Band minimum with Rashba spin–orbit coupling, in a rectangular lattice with plane group p2gg

A spin-½ particle in the infinite plane has H = p² + 1.5 p₁σy − 1.5 p₂σx + V, where p₁ and p₂ are the components of −i∇ along ∇x and across it (on the side of ∇y), and

V = −1.5 C₁ + 0.8 C₂
C₁ = sin x sin 2y
C₂ = sin 2x sin y

The coordinates are the phases bᵢ·r of the cell's reciprocal basis, so ∇² = ∂x² + 0.75∂y², with energies in units of ħ²b₁²/2m. Reciprocal vectors G = (h, j) have integer entries, and |G|² = h² + 0.75j². Bound its least energy E₁ over all Bloch vectors.

Bounds are rounded outwards (lower ones down, upper ones up), and squared distances are rounded up. Percentages come from the printed numbers.

Term by term V ≥ −(1.5×1 + 0.8×1) = −2.3, and subdividing the cell proves V ≥ v = −1.82. First bound E₀, the least energy of p² + V, whose eigenfunction is positive and so fully symmetric.

function | t = p² | mean square
f₁ = 1 | 0 | 1
f₂ = cos x cos y | 1.75 | 1/4
f₃ = cos 2x | 4 | 1/2
f₄ = sin x sin 2y | 4 | 1/4
f₅ = sin 2x sin y | 4.75 | 1/4
f₆ = cos x cos 3y | 7.75 | 1/4
f₇ = cos 3x cos y | 9.75 | 1/4
f₈ = cos 4y | 12 | 1/2
f₉ = cos 3x cos 3y | 15.75 | 1/4
f₁₀ = cos 2x cos 4y | 16 | 1/4

C₁f₁ = f₄
C₂f₁ = f₅
Vf₁ = −1.5 f₄ + 0.8 f₅
C₁f₄ = (1/4) f₁ − (1/4) f₃ − (1/4) f₈ + (1/4) f₁₀
C₂f₄ = (1/4) f₂ − (1/4) f₆ − (1/4) f₇ + (1/4) f₉
Vf₄ = −0.375 f₁ + 0.2 f₂ + 0.375 f₃ − 0.2 f₆ − 0.2 f₇ + 0.375 f₈ + 0.2 f₉ − 0.375 f₁₀

Orthogonal to f₁ and f₄, p² + V ≥ t + v ≥ 1.75 − 1.82 = −0.07. So E = −0.202 is a lower bound if the Schur complement of p² + V − E on f₁ and f₄ is nonnegative. Each other function lowers that by at most the product of its couplings over t + v − E, which leaves [[a, b], [b, c]], with
a = 0.202 − 0.16/3.132 ≥ 0.1509
c = 1.0505 − 0.01/0.132 − 0.0703125/2.382 − 0.01/6.132 − 0.01/8.132 − 0.0703125/10.382 − 0.01/14.132 − (9/256)/14.382 ≥ 0.9324
b = −0.375
As a > 0 and ac ≥ b², E₀ ≥ −0.202. From above, f₁ + u f₄ has energy (−0.75 u + u²)/(1 + 0.25 u²), and u = 0.36 gives E₀ ≤ −0.135. More functions give −0.1746 ≤ E₀ ≤ −0.1745.

Without V the least energy is min [p² − 1.5 |p|] = −0.5625, so E₁ ≥ −2.383. Multiplying the minimizing spinor plane wave by that eigenfunction gives E₁ ≤ E₀ − 0.5625 ≤ −0.737. Completing squares, H = (p₁ + 0.75σy)² + (p₂ − 0.75σx)² − 1.125 + V. A gauge field, even a matrix one, can't bring the kinetic energy below that of the spinor's modulus, so this diamagnetic inequality gives E₁ ≥ E₀ − 1.125 ≥ −1.300. Or give a share s of p² to the spin terms and the rest to V, and add the two parts' least energies. These rows include the best of s = 0.1, 0.2, …, 0.9:

s | spin part ≥ | lattice part ≥ | E₁ ≥
0.5 | −1.125 | −0.345 | −1.470
0.7 | −0.804 | −0.541 | −1.345
0.9 | −0.625 | −1.005 | −1.630

V's symmetries, with the spin turned to match, and time reversal leave 1/4 of the zone, a quadrilateral with corners Γ = (0, 0), Y = (0, 1/2), X = (1/2, 0) and S = (1/2, 1/2). Keep 222 spinor waves, and use H ≥ p² − 1.5 |p| − 1.82 on the rest, with |p| ≥ |G| − max |k|, in a Schur complement at energy 0.5, to get a lower matrix. Cut the domain into cells, and let μ be the lower matrix's least eigenvalue at k, which is at most the lowest band there. For any point c, μ − |k − c|² is concave in k, so its least value at the corners bounds the whole cell. With rounded entries, eight triangles give E₁ ≥ −0.854:

corners | μ there | c | squared distance to c | least difference
Γ, (0, 1/4), (1/4, 1/4) | −0.828, −0.818, −0.824 | (0.12, 0.12) | 0.026, 0.028, 0.030 | −0.854
Γ, (1/4, 0), (1/8, 1/8) | −0.828, −0.825, −0.822 | (0.12, 0) | 0.015, 0.017, 0.012 | −0.843
(0, 1/4), Y, (1/4, 1/4) | −0.818, −0.803, −0.824 | (0.14, 0.34) | 0.026, 0.039, 0.019 | −0.844
(1/8, 1/8), (1/4, 0), (1/4, 1/4) | −0.822, −0.825, −0.824 | (0.24, 0.12) | 0.014, 0.011, 0.013 | −0.837
(1/4, 0), X, (1/4, 1/4) | −0.825, −0.771, −0.824 | (0.27, 0.12) | 0.012, 0.064, 0.014 | −0.838
(1/4, 1/4), Y, (1/4, 1/2) | −0.824, −0.803, −0.819 | (0.16, 0.36) | 0.018, 0.041, 0.023 | −0.844
(1/4, 1/4), (1/4, 1/2), S | −0.824, −0.819, −0.798 | (0.33, 0.36) | 0.016, 0.022, 0.044 | −0.842
(1/4, 1/4), X, S | −0.824, −0.771, −0.798 | (0.39, 0.29) | 0.021, 0.076, 0.046 | −0.847

Ritz's value at (0, 1/32), found by the bisection below, gives E₁ ≤ −0.827624. The slack is the distance to the best upper bound, as a share of E₀ − E₁ ≈ 0.653. Now bisect the worst cell repeatedly, each half keeping its parent's bound if that is better. Here the corner values and distances aren't rounded.

method | E₁ ≥ | slack | time
diamagnetic | −1.300 | 72% | –
sharing, s = 0.7 | −1.345 | 79% | –
two triangles | −0.923 | 15% | 95 ms
eight triangles | −0.853 | 3.9% | 0.5 s
30 triangles | −0.8294 | 0.27% | 2.1 s
120 triangles | −0.827630 | 0.00092% | 7.4 s

So −0.827630 ≤ E₁ ≤ −0.827624. At Γ the band is at least −0.82737, so the minimum isn't there. The spin terms gain between 1.16 and 1.17 times what they do without V. At other couplings:

spin–orbit terms times | E₀ − E₁ | without V | a near-best k
0.5 | [0.157, 0.158] | 0.141 | (0.38, 0)
1 | [0.653, 0.654] | 0.563 | (0, 0.03)
1.5 | [1.539, 1.540] | 1.266 | (0, 0.42)